Two-photon Rabi model with a Stark term: lowest level of a sector

A doublet (σz = ±1, σ₊ = σ₋† = |↑⟩⟨↓|) couples to an untruncated oscillator a. In units of a's quantum,
H = a†a + 0.1σz + 0.5σz a†a + 0.2(a² + a†²)(σ₊ + σ₋).
Enclose the lowest energy E among the states that H connects to |0,↓⟩ (no quanta).

Bounds are rounded outwards (lower ones down, upper ones up). Gaps, misses and percentage errors come from the printed numbers.

a²σ₊ annihilates |0,↓⟩, and a†²σ₊ and a†²σ₋ alternately generate |0,↓⟩, |2,↑⟩, |4,↓⟩, |6,↑⟩, |8,↓⟩, …. In this chain d(n) = ⟨n|H|n⟩ and β(n) = ⟨n−1|H|n⟩², counting sites from 0.
|4j,↓⟩: d(2j) = 4j − 0.1 − 0.5(4j) = 2j − 0.1, β(2j) = 0.04(4j)(4j−1).
|4j+2,↑⟩: d(2j+1) = (4j+2) + 0.1 + 0.5(4j+2) = 6j + 3.1, β(2j+1) = 0.04(4j+2)(4j+1).
Thus d = −0.1, 3.1, 1.9, 9.1, 3.9, 15.1, 5.9, 21.1, … and β = 0, 0.08, 0.48, 1.2, 2.24, 3.6, 5.28, 7.28, ….

For any weight q > 0, a link can lower the energy by at most qψ(n)² + (β/q)ψ(n−1)², by a completed square. So H ≥ diag R, with R(n) = d(n) − q(n) − β(n+1)/q(n+1) and q(0) = 0. The weights q(2j) = 0.2(4j) and q(2j+1) = 1.25(4j+2) give
R(2j) = 2j − 0.1 − 0.2(4j) − 0.032(4j+1) = 1.072j − 0.132,
R(2j+1) = 6j + 3.1 − 1.25(4j+2) − 0.2(4j+3) = 0.2j.
So R = −0.132, 0, 0.94, 0.2, 2.012, … and E ≥ R(0) = −0.132.

Now keep sites 0 to 3 exact. For the tail, q(2j) = 0.4(4j) and q(2j+1) = 1.25(4j+2) give
R(2j) = 2j − 0.1 − 0.4(4j) − 0.032(4j+1) = 0.272j − 0.132,
R(2j+1) = 6j + 3.1 − 1.25(4j+2) − 0.1(4j+3) = 0.6j + 0.3.
Beyond site 3, R(n) ≥ R(4) = 0.412 ≥ x = −0.1271, so there the pivots of H − x, eliminated inwards by p(n) = d(n) − x − β(n+1)/p(n+1), are at least q(n). From q(4) = 3.2, rounding down:
p(3): 9.2271 − 2.24/3.2 → 8.5271
p(2): 2.0271 − 1.2/8.5271 → 1.8863
p(1): 3.2271 − 0.48/1.8863 → 2.9726
p(0): 0.0271 − 0.08/2.9726 → 0.0001
All are positive, so E ≥ −0.1271. The state ψ = (200, −19, 7, −1) has Σψ² = 40411 and Σdψ² = −4000 + 1119.1 + 93.1 + 9.1 = −2778.7, and the links subtract 2(3800√0.08 + 133√0.48 + 7√1.2) ≥ 2349.2, so ⟨H⟩ ≤ (−2778.7 − 2349.2)/40411 ≤ −0.1268.

The coupling lowers the level by S = d(0) − E ≈ 0.0269. Each row is a separate certificate, whose pivots keep more digits than the worked ones.
last site kept | lower (pivots) | upper (chain cut there) | gap/S | time
1 | −0.1274 | −0.1248 | 0.097 | 4 ms
2 | −0.12694 | −0.12675 | 0.0071 | 3 ms
3 | −0.126914 | −0.126901 | 4.8e-4 | 4 ms
4 | −0.12691201 | −0.12691117 | 3.1e-5 | 3 ms
5 | −0.126911900 | −0.126911843 | 2.1e-6 | 5 ms

The bound −0.132 misses by 19% of S, of which 49% is ⟨R⟩ − R(0) and 51% the dropped squares. Uncertified, ⟨a†a⟩ ≈ 0.0229 and ⟨σz⟩ ≈ −0.982.

Second-order perturbation theory about site 0 gives −0.1 − 0.08/3.2 ≈ −0.12500, which is too high by 7.1% of S. Fourth order adds (0.08/3.2²)(0.08/3.2 − 0.48/2) ≈ −0.00168, and the sum, −0.12668, is too high by 0.86% of S. Without the odd links (rotating-wave approximation) the lowest level is the unpaired |0,↓⟩, at −0.1, which is too high by 100% of S.

With the couplings scaled by λ, new round weights, and the miss and S taken from each row's upper bound:
λ | bound from the least R | E | its miss/S
0.25 | −0.102000 | [−0.101570, −0.101569] | 27%
0.5 | −0.10800 | [−0.10636, −0.10635] | 26%
1.5 | −0.17200 | [−0.16816, −0.16815] | 5.6%
2 | −0.3500 | [−0.2626, −0.2625] | 54%